BHe⁶⁺ at a bond length of 0.2: finding a lower bound with a short, complete proof

An electron moves around two fixed nuclei on the z axis: A, of charge 5, at z = −0.1, and B, of charge 2, at z = 0.1. The boron nucleus is A, not B. The electron's distances are a from A and b from B. E is the ground-state energy. In atomic units, without the constant Coulomb energy between A and B,
  H = −∇²/2 + V, with V = −5/a − 2/b.
A large variational calculation gives a computed E, which guides the searches but is not used in the proofs. The task is to prove a lower bound without a basis set, and to find an upper bound.

Use the prolate spheroidal coordinates λ = 5(a + b) and μ = 5(a − b), and let p = λ² − μ², so that λ ≥ 1, −1 ≤ μ ≤ 1 and V = 30μ/p − 70λ/p. The lowest state is unique and has no nodes, so it is a function of λ and μ. With Δ = ∇²,
  |∇λ|² = 100(λ² − 1)/p, |∇μ|² = 100(1 − μ²)/p, ∇λ·∇μ = 0, Δλ = 200λ/p, Δμ = −200μ/p.

The local energy of φ = exp(−S) is
  W = Hφ/φ = V + ΔS/2 − |∇S|²/2.
For any state ψ of this form, integration by parts gives ⟨ψ|H − W|ψ⟩ = ∫|∇ψ − ψ∇φ/φ|²/2 ≥ 0, so E ≥ inf W (Barta's inequality). Here S must be finite inside the region. It may have cusps, but no kink across a surface, which would add a delta function to W. To be checked by hand, the proof must be short, so allow at most 20 terms in the numerator of W minus a constant, as one fraction in λ and μ. Limits are for ε → 0⁺. Proved bounds are rounded outwards, the window comes from the printed bounds, and its percentage is rounded up.

A beam search adds simple terms to S one at a time, within that limit, with constants sized from the variational calculation. At each step it keeps up to three forms of S, judged by their gap to the computed E and the length of the numerator, and in all it tries about 100. The steps below retrace the start of the winning form, and show in hindsight that all but the last fall short of the final bound. Each new term is compared with others that are picked afterwards, from those that do clearly worse, or from the best few of those that are too long for the search.

Start with S = αλ + βμ, for which
  W = −50α²(λ² − 1)/p − 50β²(1 − μ²)/p + 10(10α − 7)λ/p + 10(3 − 10β)μ/p.
A search over simple configurations finds a few that bound inf W from above.
  At λ = 1 + ε, μ = 1 (at B), εW tends to C₁ = 50α − 50β − 20, which must not be negative.
  At λ = 1 + ε, μ = −1 (at A), εW tends to C₂ = 50α + 50β − 50, which must not be negative.
  At λ = 3, μ = −1 (on the axis, 0.20 from A), W is W₁ = −50α² + 75α/2 + 25β/2 − 30.
So inf W ≤ W₁ + C₁/2 + C₂/4 = −50α² + 75α − 105/2 = −195/8 − 25(4α − 3)²/8. Whatever the coefficients, that is at most −24.3.

Some candidates for a term γf, with all the coefficients optimized (computed):
  f | terms in the numerator | best γ | inf W
  μ²/(0.5 + μ²) | 21 | −0.077 | −23.3
  μ⁶ | 11 | −0.016 | −22.7
  μ² | 7 | −0.055 | −21.2
  ln(2 − μ²) | 13 | 0.088 | −21.5
Another candidate within the limit, ln(3 − μ), does better at this step. But the winning form has f = μ², for which Δf = 200(1 − 3μ²)/p, so that S = αλ + βμ + γμ² and
  W = 100γ(1 − μ²)/p − 50α²(λ² − 1)/p + 10(10α − 7)λ/p + 10(3 − 10β)μ/p − 200γμ²/p − 50(1 − μ²)(β + 2γμ)²/p.
A search over simple configurations finds a few that bound inf W from above.
  At λ = 2, μ = −0.5 (0.15 from A), W is W₁ = −40α² − 10β² + 20βγ − 10γ² + 160α/3 + 40β/3 + 20γ/3 − 124/3.
  At λ = 2, μ = 1 (on the axis, 0.10 from B), W is W₂ = −50α² + 200α/3 − 100β/3 − 200γ/3 − 110/3.
So inf W ≤ 5W₁/6 + W₂/6 = −125α²/3 − 25β²/3 + 50βγ/3 − 25γ²/3 + 500α/9 + 50β/9 − 50γ/9 − 365/9 = −190/9 − 125(3α − 2)²/27 − 25(3β − 3γ − 1)²/27. Whatever the coefficients, that is at most −21.11.

Some candidates for a term δf, with all the coefficients optimized (computed):
  f | terms in the numerator | best δ | inf W
  ln(1.3 − μ²) | 15 | 0.0018 | −21.19
  ln(1 + λ) | 12 | −0.086 | −20.82
  μ²/(0.5 + μ²) | 23 | −0.0045 | −21.16
  ln(5 + λ − μ) | 21 | −0.21 | −21.08
  μ³ | 9 | −0.0056 | −21.02
The winning form has f = ln(1 + λ), for which Δf = 100/(λ² − μ²), so that S = αλ + βμ + γμ² + δ ln(1 + λ).
The winning form has one more term, μ³, which raises inf W to about −20.6199 (computed). But no short proof is found beyond this step, so stop here.
This step's optimum has α ≈ 0.645, β ≈ 0.309, γ ≈ −0.0536 and δ ≈ −0.0861. To leave room to round the coefficients, aim for E ≥ −20.85. No short proof of that is found, so settle for E ≥ −20.9.

Round the coefficients to fractions one at a time, optimizing the rest again. Repeat with larger denominators, and keep the shortest proof found. With S = 0.646λ + 0.306μ − 0.052μ² − 0.086 ln(1 + λ),
  p(V + 20.9) = 20.9λ² − 70λ + 30μ − 20.9μ²
  pΔS/2 = 64.6λ − 8.6λ/(1 + λ) + 4.3(λ² − 1)/(1 + λ)² − 5.2 − 30.6μ + 15.6μ²
  p|∇S|²/2 = 50(0.646 − 0.086/(1 + λ))²(λ² − 1) + 50(1 − μ²)(0.306 − 0.104μ)²
The variables separate, as p(W + 20.9) = F + G with
  F = −5.4λ + 20.9λ² − 8.6λ/(1 + λ) + 4.3(λ² − 1)/(1 + λ)² − 50(0.646 − 0.086/(1 + λ))²(λ² − 1)
  G = −5.2 − 0.6μ − 5.3μ² − 50(1 − μ²)(0.306 − 0.104μ)²
Numerically, F is lowest near λ = 1.00, at 11.200, and G near μ = 1.00, at −11.100. As p > 0, it is enough to prove F ≥ 11.15 and G ≥ −11.15.
Clearing the denominators of F,
  N = 5000(1 + λ)(F − 11.15) = 1150 − 1770λ + 949λ² + 171λ³
Put λ = 1 + w, with w ≥ 0. Then
  N = 500 + 641w + 1462w² + 171w³
Clearing the denominators of G,
  M = 5000(11.15 + G) = 6341 + 12912μ − 5795μ² − 15912μ³ + 2704μ⁴
Put μ = 2v − 1, with 0 ≤ v ≤ 1. Then
  M = 6250 − 68100v + 232660v² − 213824v³ + 43264v⁴ = 4300(1 − 5v)²(1 − v) + 1767(1 − 6v + 5v²)² + (1 − v²)(33 + 304v + 911v²) + 150 + 100v
In the final forms, every term is a product of squares and of factors that are nonnegative in the allowed ranges, so W ≥ −20.9 everywhere, and E ≥ −20.9.

For an upper bound, try ψ = P exp(−S), with S = αλ and P a polynomial. With the parameters optimized (computed), a constant polynomial gives −19.702.
For one more term in it, 10 candidates are tried. The best, and a few of those that do clearly worse, would give:
  μ: −20.537
  λ: −19.706
  λμ²: −19.725
Keep μ.
The other nine are tried for the next term, and are listed in the same way:
  λ²μ²: −20.553
  λ²: −20.539
  μ²: −20.609
Keep μ².

Take S = 8λ/13 and P = 9 − 3μ + μ². By the variational principle E ≤ ⟨WP² + |∇P|²/2⟩/⟨P²⟩, where ⟨X⟩ is the mean of X with weight exp(−2S). Here
  W = V + ΔS/2 − |∇S|²/2 = 10(320 − 143λ + 507μ − 320λ²)/(169p)
  P² = 81 − 54μ + 27μ² − 6μ³ + μ⁴
  |∇P|²/2 = 50(9 − 12μ − 5μ² + 12μ³ − 4μ⁴)/p
The volume element is proportional to λ² − μ², with μ from −1 to 1 and λ from 1 to ∞. Every integrand is then a polynomial times exp(−kλ), and the integrals Aₙ of λⁿ exp(−kλ) obey Aₙ = A₀ + nAₙ₋₁/k.
With the exact means, ⟨P²⟩ ≈ 89.5145 and ⟨WP² + |∇P|²/2⟩ ≈ −1844.72, which proves E ≤ −20.608.

Together, −20.9 ≤ E ≤ −20.608, a window of 0.292. The continuum starts at 0, so the state is bound, and the window is at most 1.5% of its binding energy.